Counting the vibrational levels of ²⁶Mg–²²Ne

Let ρ = r/(4.7 Å) > 0 be the scaled separation in ²⁶Mg–²²Ne, and u = 1/ρ. Without rotation, in cm⁻¹,

H = −B d²/dρ² + V, B = 0.06408, V = −4.1u⁶ − 81.6u⁸ + 90.8u¹⁰ − 22u¹² + 2.8u¹⁴.

B belongs to the reduced mass 11.91 daltons. V was fitted to counterpoise-corrected CCSD(T) energies in a diffuse triple-zeta basis from 4.2 to 9.6 Å (rms error 1% of the depth), so its coefficients are not the true long-range constants. The rounded numbers define H, whose continuum starts at 0.

Bound the number N of negative eigenvalues, and the scattering length of this model. All claims are about this model, not about experiment.

Bounds on the scattering length, and figures marked "at least" or "at most", are rounded outwards (lower ones down, upper ones up).

The substitution ψ(ρ) = ρφ(u) turns ⟨H⟩/B into ∫(φ′² + qφ²)du, where bound states have φ(0) = 0, and

q = V/(Bu⁴) ≈ −63.98u² − 1273u⁴ + 1417u⁶ − 343.3u⁸ + 43.7u¹⁰.

The long tail is now a finite well, since q ≥ 0 beyond u ≈ 1.12052. Bargmann's bound is the integral of u|q| over that well, about 25.22 + 420.08 − 440.17 + 107.12 − 14.27 = 97.98, so N ≤ 97.

The curve Au¹⁰ − Cu⁶ is solvable at zero energy, by u·exp(−√(A/B)u⁴/4) times Laguerre polynomials, and gains a level each time C/√(AB) passes 5, 13, 21, …. It lies under V for A = 21 and C = 35.22, as 31.12 − 81.6u² + 69.8u⁴ − 22u⁶ + 2.8u⁸ ≥ 0. Then C/√(AB) = 30.36, so N ≤ 4.

By Sturm's oscillation theorem, N is the number of nodes of the solution of φ″ = qφ that decays into the repulsive wall; it need not vanish at u = 0. Enclose q between staircases and integrate from a point beyond which q ≥ 0. The higher staircase, started with φ = 0, raises H and can only lose nodes. The lower one, started with φ′ = 0, can only gain them. On 8 steps of 0.15, with the phase 0.15√(−q) of each step in units of π:

u | q at most | phase | nodes so far | q at least | phase | nodes so far
1.2 to 1.05 | 293 | – | 0 | −156 | 0.60 | 1
1.05 to 0.9 | −155 | 0.59 | 0 | −267 | 0.78 | 1
0.9 to 0.75 | −218 | 0.70 | 1 | −267 | 0.78 | 2
0.75 to 0.6 | −127 | 0.54 | 2 | −219 | 0.71 | 3
0.6 to 0.45 | −53 | 0.35 | 2 | −128 | 0.54 | 3
0.45 to 0.3 | −15 | 0.18 | 2 | −54 | 0.35 | 4
0.3 to 0.15 | −2 | 0.07 | 2 | −16 | 0.19 | 4
0.15 to 0 | 0 | – | 2 | −3 | 0.08 | 4

These staircases give 2 ≤ N ≤ 4. Once the two counts agree, no level crosses zero between the staircases, and the scattering length −4.7φ′(0)/φ(0) Å lies between theirs. Starting from u = 1.4:

steps | N | scattering length (Å) | time
16 | 3 | [−139, 24] | 50 ms
64 | 3 | [5.1, 9.9] | 200 ms
256 | 3 | [7.1, 8.3] | 20 ms
1024 | 3 | [7.57, 7.86] | 60 ms
4096 | 3 | [7.680, 7.751] | 200 ms

So ²⁶Mg–²²Ne has exactly 3 vibrational levels in this model. Bargmann's integral is 32.7 times that, and the solvable curve has 1 too many. The semiclassical count, the integer part of ∫√(−q)du/π + 3/8 = 3.540, is right. Gribakin and Flambaum's estimate of the length is 6.35376(1 − tan 3.0400856π) = 5.55 Å, which is too low by at least 2.1 Å. Some other isotopes, with 4096 steps:

pair | B | semiclassical | N | scattering length (Å)
²⁴Mg–²⁰Ne | 0.07001 | 3.40 | 3 | [10.295, 10.360]
²⁴Mg–²¹Ne | 0.0682 | 3.44 | 3 | [9.532, 9.596]
²⁵Mg–²¹Ne | 0.06688 | 3.47 | 3 | [8.966, 9.031]
²⁴Mg–²²Ne | 0.06653 | 3.48 | 3 | [8.813, 8.878]

Gaps and ratios use the printed bounds unless stated. Intermediate decimals and uncertified values are each rounded from full precision.